An organic radical with 22 nuclei, in a field

An electron spin 1/2 has H = 400 Sᶻ + Σ A S·I (model values, MHz) with 1 × ¹³C (I = 1/2, A = 60), 9 × ¹H (I = 1/2, A = 10), 4 × ²H (I = 1, A = 4), 2 × ¹H (I = 1/2, A = 1), 2 × ²H (I = 1, A = −2) and 4 × ²H (I = 1, A = −30). Bound the lowest energy E at M = Sᶻ + Σ Iᶻ = −13/2, −1/2 and 9/2.

Bounds are rounded outwards (lower ones down, upper ones up), and the pieces' minima and the coefficients in Hψ/ψ are rounded down. Gains and percentages come from the printed bounds.

A star of bonds has no sign problem, so by Perron–Frobenius each group's total spin K is maximal in the lowest state, K = (1/2, 9/2, 4, 1, 2, 4). Give each a piece A S·K + βSᶻ − μm, with m = Sᶻ + Kᶻ. These sum to H − μM if Σβ = 400 + 5μ, and then E ≥ μM + the sum of their minima. Their lower Breit–Rabi levels are −A/4 − μm − ½√(A²(K+½)² + 2Aβm + β²), or AK/2 ± β/2 − μm in the stretched states m = ±(K+½). With μ = 0, β = (266, 91, 37, 6, 0, 0) gives E ≥ −151.342 − 69.696 − 27.120 − 3.577 − 2.000 − 60.000 = −313.735 at every M.

Barta's bound is E ≥ min Hψ/ψ for any ψ > 0, with the off-diagonal elements made negative. View a group as 2K qubits with n up, and take ψ = Π zⁿ. To the diagonal energy, flip-flops add −Σ|A|z(2K − n)/2 with the electron up, and −Σ|A|n/(2z) with it down.

M = −13/2. The basis state Sᶻ = −1/2, Kᶻ = (1/2, 9/2, −4, −1, −2, −4) gives E ≤ −(400 + 60×1/2 + 10×9/2 − 4×4 − 1×1 + 2×2 + 30×4)/2 = −291. With μ = −3.7 the minima are:
  A = 60, β = 275.5, at m = 0: −15 − ½√(60² + 275.5²) ≥ −155.979
  A = 10, β = 111.6, at m = 3: −2.5 + 11.1 − ½√(50² + 6696 + 111.6²) ≥ −64.971
  A = 4, β = 31.1, at m = −7/2: −1 − 12.95 − ½√(18² − 870.8 + 31.1²) ≥ −24.202
  A = 1, β = −2.5, at m = −3/2 (stretched): 0.5 + 1.25 − 5.55 ≥ −3.800
  A = −2, β = −6.8, at m = −5/2 (stretched): −2 + 3.4 − 9.25 ≥ −7.850
  A = −30, β = −27.4, at m = −9/2 (stretched): −60 + 13.7 − 16.65 ≥ −62.950
So E ≥ −155.979 − 64.971 − 24.202 − 3.800 − 7.850 − 62.950 + 24.05 = −295.702. With z = (5.24, 5.21, 0.505, 0.0916, 0.144, 0.943), Hψ/ψ is at least:
  electron up, Σn = 9: −297.558 + 187.2n₁ + 31.05n₂ + 3.01n₃ + 0.545n₄ − 0.856n₅ − 0.855n₆, least at (0, 0, 0, 0, 4, 5): −305.257
  electron down, Σn = 10: −216 − 35.726n₁ − 5.96n₂ − 5.961n₃ − 5.959n₄ − 5.945n₅ − 0.907n₆, least at (1, 1, 8, 0, 0, 0): −305.374
So E ≥ −305.374 by Barta. Diagonalizing 1760 states certifies [−293.2329, −293.2328], with ⟨Kᶻ⟩ ≈ (0.49, 4.49, −3.99, −1.00, −2.00, −3.99).

M = −1/2. The basis state Sᶻ = −1/2, Kᶻ = (1/2, 9/2, 2, −1, −2, −4) gives E ≤ −(400 + 60×1/2 + 10×9/2 + 4×2 − 1×1 + 2×2 + 30×4)/2 = −303. With μ = −1.8 the minima are:
  A = 60, β = 256.8, at m = 0: −15 − ½√(60² + 256.8²) ≥ −146.859
  A = 10, β = 88.1, at m = 4: −2.5 + 7.2 − ½√(50² + 7048 + 88.1²) ≥ −61.083
  A = 4, β = 65.5, at m = 3/2: −1 + 2.7 − ½√(18² + 786 + 65.5²) ≥ −35.044
  A = 1, β = −0.4, at m = −3/2 (stretched): 0.5 + 0.2 − 2.7 ≥ −2.000
  A = −2, β = −4.3, at m = −5/2 (stretched): −2 + 2.15 − 4.5 ≥ −4.350
  A = −30, β = −14.7, at m = −7/2: 7.5 − 6.3 − ½√(135² − 3087 + 14.7²) ≥ −60.756
So E ≥ −146.859 − 61.083 − 35.044 − 2.000 − 4.350 − 60.756 + 0.9 = −309.192. With z = (4.7, 4.7, 4.4, 1, 1, 1), Hψ/ψ is at least:
  electron up, Σn = 15: −331.9 + 171n₁ + 28.5n₂ + 10.8n₃ + n₄, least at (0, 0, 1, 2, 4, 8): −319.1
  electron down, Σn = 16: −216 − 36.383n₁ − 6.064n₂ − 2.455n₃ − n₄, least at (1, 9, 6, 0, 0, 0): −321.689
So E ≥ −321.689 by Barta. Diagonalizing 3710 states certifies [−305.2900, −305.2899], with ⟨Kᶻ⟩ ≈ (0.49, 4.49, 2.01, −1.00, −2.00, −3.99).

M = 9/2. The basis state Sᶻ = −1/2, Kᶻ = (1/2, 9/2, 4, 1, −1, −4) gives E ≤ −(400 + 60×1/2 + 10×9/2 + 4×4 + 1×1 + 2×1 + 30×4)/2 = −307. With μ = 0.8 the minima are:
  A = 60, β = 255, at m = 0: −15 − ½√(60² + 255²) ≥ −145.982
  A = 10, β = 88, at m = 4: −2.5 − 3.2 − ½√(50² + 7040 + 88²) ≥ −71.435
  A = 4, β = 33, at m = 7/2: −1 − 2.8 − ½√(18² + 924 + 33²) ≥ −27.972
  A = 1, β = 6, at m = 1/2: −0.25 − 0.4 − ½√(1.5² + 6 + 6²) ≥ −3.977
  A = −2, β = 14, at m = −3/2: 0.5 + 1.2 − ½√(5² + 84 + 14²) ≥ −7.033
  A = −30, β = 8, at m = −9/2 (stretched): −60 − 4 + 3.6 ≥ −60.400
So E ≥ −145.982 − 71.435 − 27.972 − 3.977 − 7.033 − 60.400 + 3.6 = −313.199. With z = (5.1, 5.1, 10, 45, 24, 1.1), Hψ/ψ is at least:
  electron up, Σn = 20: −599.5 + 183n₁ + 30.5n₂ + 22n₃ + 23n₄ + 23n₅ + 1.5n₆, least at (0, 0, 8, 2, 2, 8): −319.5
  electron down, Σn = 21: −216 − 35.883n₁ − 5.981n₂ − 2.2n₃ − 0.512n₄ + 0.958n₅ + 1.363n₆, least at (1, 9, 8, 2, 1, 0): −323.378
So E ≥ −323.378 by Barta. Diagonalizing 2631 states certifies [−309.15878, −309.15877], with ⟨Kᶻ⟩ ≈ (0.49, 4.49, 4.00, 1.00, −1.00, −3.99).

Each bound's distance from the upper end of E's enclosure, relative to that end's gain below the basis state. The last two bounds optimize a log ψ that is quadratic in the n's:
M | gain | pieces | Barta | quadratic, lower | quadratic, upper
−13/2 | 2.2328 | 111% | 544% | −293.300 (3.0%) | −293.2310 (0.081%)
−1/2 | 2.2899 | 170% | 716% | −305.84 (24%) | −305.2857 (0.18%)
9/2 | 2.15877 | 187% | 659% | −309.47 (14%) | −309.15845 (0.015%)